Bounds on the lowest ²B₂ and ⁴A₂ levels of three electrons on charges 3/2, 3/2, 3/2, 3/2 and 1 (trigonal bipyramid, R = 1.5 bohr)

Three electrons move in the continuum around fixed point charges: X(1) and X(2) are the poles of a trigonal bipyramid with every edge R, and X(3), X(4) and X(5) go round its equator, where R = 1.5. In atomic units Ĥ = h₁ + h₂ + h₃ + 1/r₁₂ + 1/r₁₃ + 1/r₂₃, with h = −∇²/2 − (3/2)/r_X(1) − (3/2)/r_X(2) − (3/2)/r_X(3) − (3/2)/r_X(4) − 1/r_X(5). Energies omit the Coulomb energy among the centres, 4·(3/2)/1.5 + 5·(9/4)/1.5 + (9/4)/2.449 ≈ 12.419. The point group is C2v, with X(1) at (0, 1.22, 0.06), X(3) at (0.75, 0, −0.37) and X(5) at (0, 0, 0.93) and the others placed by symmetry. In each of the sectors ²B₂ (transforming like y) and ⁴A₂ (transforming like xy), the levels are E₀ ≤ E₁ ≤ …, with each multiplet counted once. Enclose E₀.

Bounds are rounded outwards (lower ones and ρ down, upper ones up). Percentage gaps come from the printed numbers.

The simplest bound unites the centres. With the hydrogen-like g_A = −∇²/2 − 7/r_A, h = (3/14)g_X(1) + (3/14)g_X(2) + (3/14)g_X(3) + (3/14)g_X(4) + (1/7)g_X(5), so dropping the repulsion and filling each g's shells gives at least −55.125 for doublets (1s² 2s) and −36.75 for quartets (1s 2s 2p). The states of h below −1.31 are counted by the eigenvalues above 1 of its Birman–Schwinger kernel. Expanding that in 1425 Sturmians, with a bound on the rest, shows that eigenvalue number 27 is at most 0.96, so there are only 26: 11×a₁ + 6×b₂ + 6×b₁ + 3×a₂. Gaussian orbitals |i⟩ approximate those, and 2×b₂ + 2×a₁ + a₂ + b₁ more allow for correlation. Bounds on their residuals prove h ≥ Σ eᵢ|i⟩⟨i| − 1.31(1 − P), where P projects on all 32. These are the main ones used below, with their radius about the centre of charge, their mean inverse distance from each kind of centre (which shows where they sit) and their e:

orbital | √⟨r²⟩ | ⟨1/r_X(1)⟩ | ⟨1/r_X(3)⟩ | ⟨1/r_X(5)⟩ | e
1a₁ | 1.01 | 0.83 | 1.11 | 0.89 | −5.418
1b₂ | 1.38 | 1.13 | 0.71 | 0.69 | −4.216
1b₁ | 1.25 | 0.64 | 1.25 | 0.67 | −4.022
2a₁ | 1.35 | 0.69 | 0.85 | 1.11 | −3.721
3a₁ | 1.6 | 1.01 | 0.69 | 0.80 | −3.232
2b₂ | 2.0 | 0.60 | 0.56 | 0.59 | −2.379
2b₁ | 1.9 | 0.51 | 0.65 | 0.66 | −2.346
3b₂ | 2.7 | 0.52 | 0.44 | 0.44 | −2.030

Without repulsion a configuration has its bare energy, the sum of its e. Bazley's projection restores part of the repulsion: by Cauchy–Schwarz, 1/r₁₂ is at least the operator that is (Q r₁₂ Q)⁻¹ on a set Q of orbital pairs and 0 elsewhere. One use of it is to split Ĥ into pairs, as half the sum of hᵢ + hⱼ + 2/rᵢⱼ. Each term is then above −8.482 (³B₂) as a triplet and −9.194 (¹A₁) as a singlet. That gives (3/4)(−8.482 − 9.194) ≥ −13.257 for doublets, which have on average 3/2 pairs of each kind, and (3/2)(−8.482) ≥ −12.723 for quartets, whose three pairs are all triplets. With the three projected repulsions kept together, a state with an electron outside P is only known to lie above the other two electrons' bound plus that electron's −1.31. That is a ceiling on the bounds, at −9.976 − 1.31 = −11.286 for doublets and −9.046 − 1.31 = −10.356 for quartets. With all pairs in Q, the sectors with the lowest bounds are:

sector | lowest configuration | bare | configurations | E₀ ≥
²B₂ | (1a₁)² 1b₂ | −5.418 − 5.418 − 4.216 = −15.052 | 2768 | −12.916
²B₁ | (1a₁)² 1b₁ | −5.418 − 5.418 − 4.022 = −14.858 | 2687 | −12.638
²A₁ | (1a₁)² 2a₁ | −5.418 − 5.418 − 3.721 = −14.557 | 2853 | −12.411
²A₂ | 1a₁ 1b₂ 1b₁ | −5.418 − 4.216 − 4.022 = −13.656 | 2604 | −11.720
⁴A₂ | 1a₁ 1b₂ 1b₁ | −5.418 − 4.216 − 4.022 = −13.656 | 1240 | −11.851
⁴B₂ | 1a₁ 1b₂ 2a₁ | −5.418 − 4.216 − 3.721 = −13.355 | 1260 | −11.592
⁴B₁ | 1a₁ 1b₁ 2a₁ | −5.418 − 4.022 − 3.721 = −13.161 | 1235 | −11.342
⁴A₁ | 1a₁ 2a₁ 3a₁ | −5.418 − 3.721 − 3.232 = −12.371 | 1225 | −10.654

The next bare energies in ²B₂ are 1a₁ 1b₂ 2a₁ at −13.355, (1a₁)² 2b₂ at −13.215 and (1a₁)² 3b₂ at −12.866. The next bare energies in ⁴A₂ are 1a₁ 1b₂ 2b₁ at −11.980, 1b₂ 1b₁ 2a₁ at −11.959 and 1a₁ 1b₁ 2b₂ at −11.819. With Q limited to pairs of the lowest orbitals (34 s in all), the ceiling and the first two levels' bounds are:

orbitals | ²B₂ ceiling | E₀ ≥ | E₁ ≥ | ⁴A₂ ceiling | E₀ ≥ | E₁ ≥
2 | −11.370 | −13.080 | −12.810 | −10.751 | −13.111 | −11.961
3 | −11.354 | −13.064 | −12.810 | −10.450 | −11.960 | −11.558
4 | −11.343 | −13.050 | −12.413 | −10.397 | −11.959 | −11.434
6 | −11.317 | −12.994 | −12.387 | −10.378 | −11.930 | −11.415
9 | −11.316 | −12.980 | −12.037 | −10.373 | −11.906 | −11.410
13 | −11.309 | −12.958 | −11.718 | −10.366 | −11.885 | −10.636
26 | −11.302 | −12.944 | −11.495 | −10.362 | −11.872 | −10.449
29 | −11.289 | −12.922 | −11.484 | −10.357 | −11.856 | −10.441
32 | −11.286 | −12.916 | −11.471 | −10.356 | −11.851 | −10.433

For a normalized ψ of K symmetrized correlated Gaussians, λ = ⟨Ĥ⟩ is an upper bound and r = (Ĥ − λ)ψ is the residual. If λ < ρ ≤ E₁, then (Ĥ − E₀)(Ĥ − ρ) ≥ 0, which gives Temple's E₀ ≥ λ − ‖r‖²/(ρ − λ). Even with half its kinetic energy, h is certified to stay above −6.6. So with T the electrons' kinetic energy and any s > 0, Ĥ + c ≥ (T + s)/2 for c = 19.8 + s/2. Dividing the product by Ĥ + c discounts the residual's short wavelengths, and gives the weighted bound E₀ ≥ λ − μ(ρ + c)/(ρ − λ) for a certified μ ≥ 2⟨r|(T + s)⁻¹|r⟩. Both norms are rounded up far enough to cover the rounding of λ.

²B₂ has ρ = −11.471, s = 5 and c = 22.3:

K | λ | ‖r‖² | μ | Temple's bound | weighted bound | seconds
2 | −12.576 | 5.67 | 0.315 | −17.71 | −15.663 | 0.3
4 | −12.740 | 4.45 | 0.139 | −16.25 | −13.927 | 0.8
8 | −12.782 | 3.30 | 0.0694 | −15.30 | −13.356 | 1.5
16 | −12.803 | 2.04 | 0.0401 | −14.34 | −13.130 | 3.7
32 | −12.8234 | 1.60 | 0.0108 | −14.01 | −12.9099 | 12
64 | −12.8271 | 0.643 | 0.00419 | −13.302 | −12.8606 | 33
128 | −12.82874 | 0.486 | 0.00108 | −13.187 | −12.83736 | 170

In the last row ρ − λ = 1.35774, so the weighted bound subtracts 0.00108·10.829/1.35774 ≤ 0.00862.

⁴A₂ has ρ = −10.433, s = 5 and c = 22.3:

K | λ | ‖r‖² | μ | Temple's bound | weighted bound | seconds
1 | −11.383 | 6.59 | 0.484 | −18.32 | −17.429 | 0.2
2 | −11.567 | 6.41 | 0.327 | −17.22 | −14.989 | 0.5
4 | −11.721 | 4.75 | 0.125 | −15.41 | −12.873 | 1.0
8 | −11.764 | 3.28 | 0.0568 | −14.23 | −12.271 | 2.6
16 | −11.790 | 2.18 | 0.0222 | −13.40 | −11.985 | 7.7
32 | −11.7995 | 1.34 | 0.00777 | −12.781 | −11.8670 | 22
64 | −11.8024 | 0.765 | 0.00233 | −12.362 | −11.8226 | 74

In the last row ρ − λ = 1.3694, so the weighted bound subtracts 0.00233·11.867/1.3694 ≤ 0.0202.

Here are the lower bounds together. In brackets is each one's gap to the best upper bound, relative to the ionization energy (the ion's ground energy, from a separate trial function, less this level's upper bound: −9.933 + 12.828 = 2.895 for ²B₂) and the mean electron repulsion (1.769 for ⁴A₂).

method | ²B₂ | ⁴A₂
united centres | −55.125 (1461%) | −36.75 (1410%)
bare | −15.052 (77%) | −13.656 (105%)
pairs | −13.257 (15%) | −12.723 (52%)
Bazley, 32 orbitals | −12.916 (3.0%) | −11.851 (2.7%)
Temple | −13.187 (12%) | −12.362 (32%)
weighted | −12.83736 (0.30%) | −11.8226 (1.1%)
E₀ ∈ | [−12.83736, −12.82874] | [−11.8226, −11.8024]

⁴A₂ − ²B₂ is in [1.00614, 1.03496], and the first row whose bound on ⁴A₂ proves that order is "pairs". Adding at least 12.418 for the centres puts ²B₂ above −0.420, at least 2.955 above separated centres with one 1s electron on a charge 3/2, one 1s electron on another charge 3/2 and one 1s electron on another charge 3/2 (−9/8 − 9/8 − 9/8 = −3.375). Adding at least 12.418 for the centres puts ⁴A₂ above 0.595, at least 3.970 above separated centres with one 1s electron on a charge 3/2, one 1s electron on another charge 3/2 and one 1s electron on another charge 3/2. The lowest doublet is ²B₂, as the same methods give ²B₁ ≥ −12.638, ²A₁ ≥ −12.411 and ²A₂ ≥ −11.720. The lowest quartet is ⁴A₂, as the same methods give ⁴B₂ ≥ −11.592, ⁴B₁ ≥ −11.342 and ⁴A₁ ≥ −10.654. The last trial functions have these means, which are not bounds (Σ runs over the electrons or their pairs, and equivalent centres are averaged):

state | kinetic energy | r₁₂ | Σ1/rᵢⱼ | Σ1/r_X(1) | Σ1/r_X(3) | Σ1/r_X(5)
²B₂ | 4.118 | 1.77 | 2.066 | 2.756 | 2.783 | 2.395
⁴A₂ | 5.048 | 1.92 | 1.769 | 2.570 | 2.909 | 2.181